Stability against breakup of a negative biexciton with hole mass 1 and electron mass 3 in a plane

Five point charges move in a continuous plane, with H = Σ pᵢ²/2mᵢ + Σᵢ<ⱼ qᵢqⱼ/rᵢⱼ and ħ = 1. Particles 1 to 5 have charges −1, −1, −1, +1, +1 and masses 3, 3, 3, 1, 1. E is the bottom of the spectrum, at zero total momentum. No exclusion principle is imposed, as if identical particles were bosons or all had different internal states. Labels such as 14 name groups of particles. Is there a bound state, and by how much?

All bounds are rounded outwards (lower ones down, upper ones up). Percentages come from the printed numbers and, except the first trial function's, are rounded down.

By the HVZ theorem the continuum starts at the lowest breakup into two fragments. A trial energy proves binding only against lower bounds on those. A fragment with no attraction counts as 0, and a pair with attraction −g/r and ν = 1/mᵢ + 1/mⱼ has −2g²/ν. Triples are bounded below by a verified local energy (Barta) or by their pairs, and quadruples by a splitting into triples. Upper bounds come from Gaussians or from their own breakups. Rounded outwards:
14, 15, 24, 25, 34, 35: g = 1, ν = 4/3, energy −1.5
124, 125, 134, 135, 234, 235: [−1.7412, −1.7306], at least 15% below its pair 14
145, 245, 345: [−1.6876, −1.6706], at least 11% below its pair 14
1234, 1235: [−2.3437, −1.7306]
1245, 1345, 2345: [−3.9745, −3.3418]

The breakups, up to symmetry, are:
fragments | their charges | energy
1245 + 3 | 0, −1 | [−3.9745, −3.3418]
124 + 35 | −1, 0 | [−3.2412, −3.2306]
1234 + 5 | −2, +1 | [−2.3437, −1.7306]
145 + 23 | +1, −2 | [−1.6876, −1.6706]
123 + 45 | −3, +2 | 0
The lowest is 1245 + 3.

A first trial function is exp(−Σ aᵢⱼrᵢⱼ²), with a₁₄ = a₁₅ = a₂₄ = a₂₅ = a₃₄ = a₃₅ = 0.24 and the rest zero. Its kinetic energy is Σaν ≈ (6 × 0.24 × 4/3) ≈ 1.92. Each ⟨1/r⟩ is √(2π/Ω), where Ω is the pair's resistance in a network of conductances aᵢⱼ: Ω₁₂ = Ω₁₃ = Ω₂₃ = 4.167, Ω₁₄ = Ω₁₅ = Ω₂₄ = Ω₂₅ = Ω₃₄ = Ω₃₅ = 2.778, Ω₄₅ = 2.778. The potential energy is 3 × 1.228 − 6 × 1.504 + 1.504 ≈ −3.84. The total, about −1.92, is 52% short of −3.9745.

Sums of such Gaussians, symmetrized and with every aᵢⱼ locally optimized as a random search adds terms, under a growing cap on their widths, give in ball arithmetic the upper bounds U. Margins are relative, and rounded down.
Gaussians | U | margin below −3.9745 | below −3.3418 (no proof) | seconds
1 | −3.03 | −23.8% | −9.34% | 0.05
4 | −3.64 | −8.42% | 8.92% | 0.2
12 | −3.77 | −5.15% | 12.8% | 1.1
35 | −3.8113 | −4.11% | 14.0% | 3.0
100 | −3.8160 | −3.99% | 14.1% | 10
300 | −3.8165 | −3.98% | 14.2% | 80

The best U is 0.47 below the fragments' own upper bound, but two upper bounds prove nothing. Binding stays unproved until 1245 + 3 can be shown to lie above −3.8165. A separate splitting of H into triples gives E ≥ −5.791, so the binding energy is at most 2.45.

In the last trial state (⟨1/r⟩ is rounded so as to raise the energy, and ⟨r⟩ is uncertified):
pairs | qᵢqⱼ | ⟨1/r⟩ | ⟨r⟩ | ⟨r⟩ of the pair alone
12, 13, 23 | +1 | 1.1571 | 1.23 | –
14, 15, 24, 25, 34, 35 | −1 | 2.0809 | 0.976 | 0.667
45 | +1 | 1.3812 | 1.13 | –